Free energy of a spin-1/2 Heisenberg cluster on a 2×5 grid with both diagonals

Quantum spins a, b, c, d, e, f, g, h, i, j of size 1/2 have H = ΣJ S·S′ = a·b + a·g + b·f + d·e + d·j + e·i + f·g + i·j + 2 (a·f + b·c + b·g + b·h + c·d + c·g + c·h + c·i + d·h + d·i + e·j + g·h + h·i). With ħ and Boltzmann's constant 1, bound F = −T ln Z at T = 2.

Bounds are rounded outwards (lower ones down, upper ones up), and the gaps between them come from the printed numbers.

There are 2¹⁰ = 1024 states. With X = S(S + 1) = 3/4, the means mₙ of Hⁿ over them are m₁ = 0, m₂ = ΣJ²XX′/3 = (8×(3/4)² + 13×4×(3/4)²)/3 = 45/4 and, with 16 triangles, m₃ = (2/3)ΣΠ(JX) − ΣJ³XX′/6 = (2/3)(8×27/32 + 8×27/8) − 63/6 = 12. Exact integer traces give the next ones as 5295/16, 6885/8, 915015/64, 910623/16.

Adding angular momenta, b·(a + f) ≥ −1, 2 a·f ≥ −3/2, g·(a + f) ≥ −1, 2 c·(b + d + g + h + i) ≥ −7/2, 2 (b·g + b·h + g·h) ≥ −3/2, e·(d + i) ≥ −1, 2 (d·h + d·i + h·i) ≥ −3/2, j·(d + i) ≥ −1 and 2 e·j ≥ −3/2, so H ≥ −27/2. Parallel spins give the ceiling 17/2.

Z/1024 is the mean over the spectrum of φ(x) = exp(−(1/2)x), whose derivatives alternate in sign. A Gauss, Radau or Lobatto rule replaces the spectrum by a few weighted nodes with the same first K moments. It fixes none, one or both of those two ends as nodes, and the others are the roots of an orthogonal polynomial. By Hermite's remainder it overestimates Z if it has a node at −27/2, and otherwise underestimates it.
K = 2: Radau gives (5/86) φ(−27/2) + (81/86) φ(5/6) ≈ 49.65 + 0.62, so F ≥ −21.698.
   Radau gives (289/334) φ(−45/34) + (45/334) φ(17/2) ≈ 1.677 + 0.002, so F ≤ −14.899.
K = 3: Lobatto gives 0.019983 φ(−27/2) + 0.8800 φ(−91/138) + 0.1000 φ(17/2) ≈ 17.07 + 1.22 + 0.001, so F ≥ −19.676.
   Gauss, from the roots of 60x² − 64x − 675, gives 0.5785 φ(−2.863) + 0.4215 φ(3.930) ≈ 2.421 + 0.059, so F ≤ −15.679.
K = 4: Radau, from the roots of 7416x² − 17106x − 75767, gives 0.005086 φ(−27/2) + 0.6562 φ(−2.245) + 0.3387 φ(4.551) ≈ 4.344 + 2.016 + 0.035, so F ≥ −17.574.
   Radau, from the roots of 6232x² + 10722x − 47121, gives 0.40301 φ(−3.7414) + 0.5505 φ(2.021) + 0.04651 φ(17/2) ≈ 2.617 + 0.200 + 0.001, so F ≤ −15.934.
K = 5: Lobatto, from the roots of 629276x² + 400998x − 5207539, gives 0.0016807 φ(−27/2) + 0.480062 φ(−3.21292) + 0.4794 φ(2.576) + 0.03886 φ(17/2) ≈ 1.4354 + 2.3932 + 0.1322 + 0.0006, so F ≥ −16.617.
   Gauss, from the roots of x³ − 1.9451x² − 27.342x + 9.8819, gives 0.25636 φ(−4.5466) + 0.58763 φ(0.35412) + 0.15601 φ(6.1376) ≈ 2.490 + 0.492 + 0.007, so F ≤ −16.052.
K = 6: Radau, from the roots of x³ − 3.4124x² − 23.957x + 24.873, gives 0.0005546 φ(−27/2) + 0.3279 φ(−4.040) + 0.5462 φ(0.9461) + 0.1253 φ(6.507) ≈ 0.474 + 2.472 + 0.340 + 0.005, so F ≥ −16.246.
   Radau, from the roots of x³ + 2.04263x² − 20.4812x − 20.2696, gives 0.15747 φ(−5.2216) + 0.5458 φ(−0.9420) + 0.2708 φ(4.121) + 0.02593 φ(17/2) ≈ 2.143 + 0.874 + 0.034 + 0.0004, so F ≤ −16.094.

Twenty traces took 0.8 s. Gaps are relative to −T ln 1024 − F, which is 2.25 at the last row's midpoint, and K = 11 is skipped.
K | F ≥ | F ≤ | gap
6 | −16.246 | −16.094 | 6.8%
7 | −16.142 | −16.107 | 1.6%
8 | −16.1181 | −16.1105 | 0.34%
9 | −16.1127 | −16.1113 | 0.062%
10 | −16.11176 | −16.11150 | 0.012%
12 | −16.1115435 | −16.1115374 | 0.00027%
13 | −16.11153905 | −16.11153825 | 3.6×10⁻⁵%
For the lower bound at K = 6, the bond-by-bond floor −51/2 gives −17.794, and the floor −7.51 from a certified diagonalization gives −16.133.

The susceptibility has χT = tr M²e^(−H/T)/Z, with M = ΣSᶻ. The same rules bound that trace, on the spectrum weighted by M², and it is divided by the opposite bound on Z. The mean of M² over all states is ΣX/3 = 5/2, that of M²H is (2/9)ΣJXX′ = 17/4, and higher powers of H give 295/8, 2825/16, 46343/32, 607587/64. With K = 12:
T | F ≥ | F ≤ | χT ≥ | χT ≤
8 | −56.121 | −56.120 | 2.034 | 2.035
4 | −28.990 | −28.989 | 1.683 | 1.684
2 | −16.112 | −16.111 | 1.208 | 1.209
1 | −10.575 | −10.568 | 0.69 | 0.72
1/2 | −9.97 | −8.57 | 0.02 | 16.23